Vibrational levels v = 0 to 7 of ¹¹B⁸⁰Se

The ²Σ⁺ state of ¹¹B⁸⁰Se, not rotating and with electron spin ignored, is modelled in cm⁻¹ on the whole line by

H = −5.035 d²/dx² + V, V = 46250y² + 1300y³ − 600y⁴ − 800y⁵ + 2300y⁶, y = 1 − e⁻ˣ < 1.

Here x = 1.7(r − 1.759) for a bond length r in Å, and the reduced mass 9.6763 u gives the kinetic coefficient K = 5.035. V was fitted to CCSD(T)/def2-TZVPP energies from 1.54 to 2.08 Å (rms error 0.9 cm⁻¹ about its unrounded minimum) and made to keep a single well outside that range; the rounded numbers define H.

Enclose the eigenvalues E₀ < … < E₇. Could a single Morse curve have these 8 levels? All claims are about this model, not about experiment.

Bounds, including derived ones and any figure marked "at least", are rounded outwards (lower ones down, upper ones up). Unless stated otherwise, widths and differences come from the printed numbers.

A lower bound on E₇ from a trial function needs one on E₈ first. The Morse curve M = 46100(y + 0.002)² − 25 lies under V, since V − M ≈ 24.82 − 184.4y + 150y² + 1300y³ − 600y⁴ − 800y⁵ + 2300y⁶ is never negative for y ≤ 1 (Sturm's theorem). Its levels, 965.4903(v + ½) − 5.035(v + ½)² − 25, are lower bounds by the min–max principle: E₀ ≥ 456.4, E₁ ≥ 1411.9, E₂ ≥ 2357.2, E₃ ≥ 3292.5, E₄ ≥ 4217.7, E₅ ≥ 5132.8, E₆ ≥ 6037.9, E₇ ≥ 6932.9 and E₈ ≥ 7817.8.

As trial functions take φ_v = exp(−(95.46 − v)x − 95.85e⁻ˣ) L_v^(190.92 − 2v)(191.7e⁻ˣ), with L a Laguerre polynomial. They are the eigenfunctions of a Morse curve close to 46258(y + 0.00115)², and their mean energies ε and variances σ² are rational. Kato's inequalities, ε − σ²/(β − ε) ≤ E_v ≤ ε + σ²/(ε − α) for E_(v−1) ≤ α < ε < β ≤ E_(v+1), pass each level's best bound so far to its neighbour. Going down, the first step is 6963.0012 − 211.16/(7817.8 − 6963.0012) for E₇. Going up from E₀ ≤ 481.337, the first step is 1436.6023 + 89.51/955.2653 for E₁.

v | ε | σ² | lower | upper
0 | 481.3361 | 39.92 | 481.294 | 481.337
1 | 1436.6023 | 89.51 | 1436.507 | 1436.696
2 | 2382.0628 | 93.79 | 2381.962 | 2382.162
3 | 3317.7389 | 78.70 | 3317.653 | 3317.824
4 | 4243.6513 | 66.05 | 4243.579 | 4243.723
5 | 5159.8199 | 74.12 | 5159.738 | 5159.901
6 | 6066.2637 | 118.20 | 6066.131 | 6066.395
7 | 6963.0012 | 211.16 | 6962.754 | 6963.237

Lehmann's method uses all functions at once: if (H − λ)(H − 7817.8) is negative on a j-dimensional space, at least j levels lie between λ and 7817.8, and as at most 8 lie below that, E_(8−j) > λ. Take exp(−(88.46 + k)x − 95.85e⁻ˣ) for k = 0, …, N − 1, which span φ₀ to φ₇ at N = 8. With Ritz values from above, the widths for some of the levels, in parts per million of the fundamental (955.3 cm⁻¹), are as follows. The first row is the table above, and the others are taken before rounding. Only the first row's time includes optimizing the exponents.

functions | E₀ | E₁ | E₃ | E₅ | E₆ | E₇ | time
one each | 45 | 200 | 180 | 170 | 280 | 510 | 900 ms
N = 8 | <0.001 | <0.001 | 0.27 | 22 | 49 | 200 | 8 ms
N = 12 | <0.001 | <0.001 | <0.001 | 0.0013 | 0.025 | 0.11 | 10 ms
N = 16 | <0.001 | <0.001 | <0.001 | <0.001 | <0.001 | <0.001 | 20 ms

For v = 2, 3 and 4, ε is provably below E_v (by up to 0.010), so the mean alone would have been a false upper bound. The best of these enclosures for ¹¹B⁸⁰Se, rounded outwards, are:

v | E_v | E_v − 2E_(v−1) + E_(v−2)
0 | [481.29540, 481.29541] | –
1 | [1436.59222, 1436.59223] | –
2 | [2382.06912, 2382.06913] | [−9.81994, −9.81990]
3 | [3317.74933, 3317.74934] | [−9.79671, −9.79667]
4 | [4243.65502, 4243.65503] | [−9.77454, −9.77450]
5 | [5159.80740, 5159.80741] | [−9.75333, −9.75329]
6 | [6066.22672, 6066.22673] | [−9.73308, −9.73304]
7 | [6962.93224, 6962.93225] | [−9.71382, −9.71378]

A Morse spectrum has equal second differences, so these levels are not one. Extrapolating it from the lowest three gives 21E₂ − 35E₁ + 15E₀ for v = 7. That lies in [6962.15447, 6962.15518], and is too low by at least 0.77 cm⁻¹.

Gaps and ratios use the printed bounds unless stated. Intermediate decimals and uncertified values are each rounded from full precision.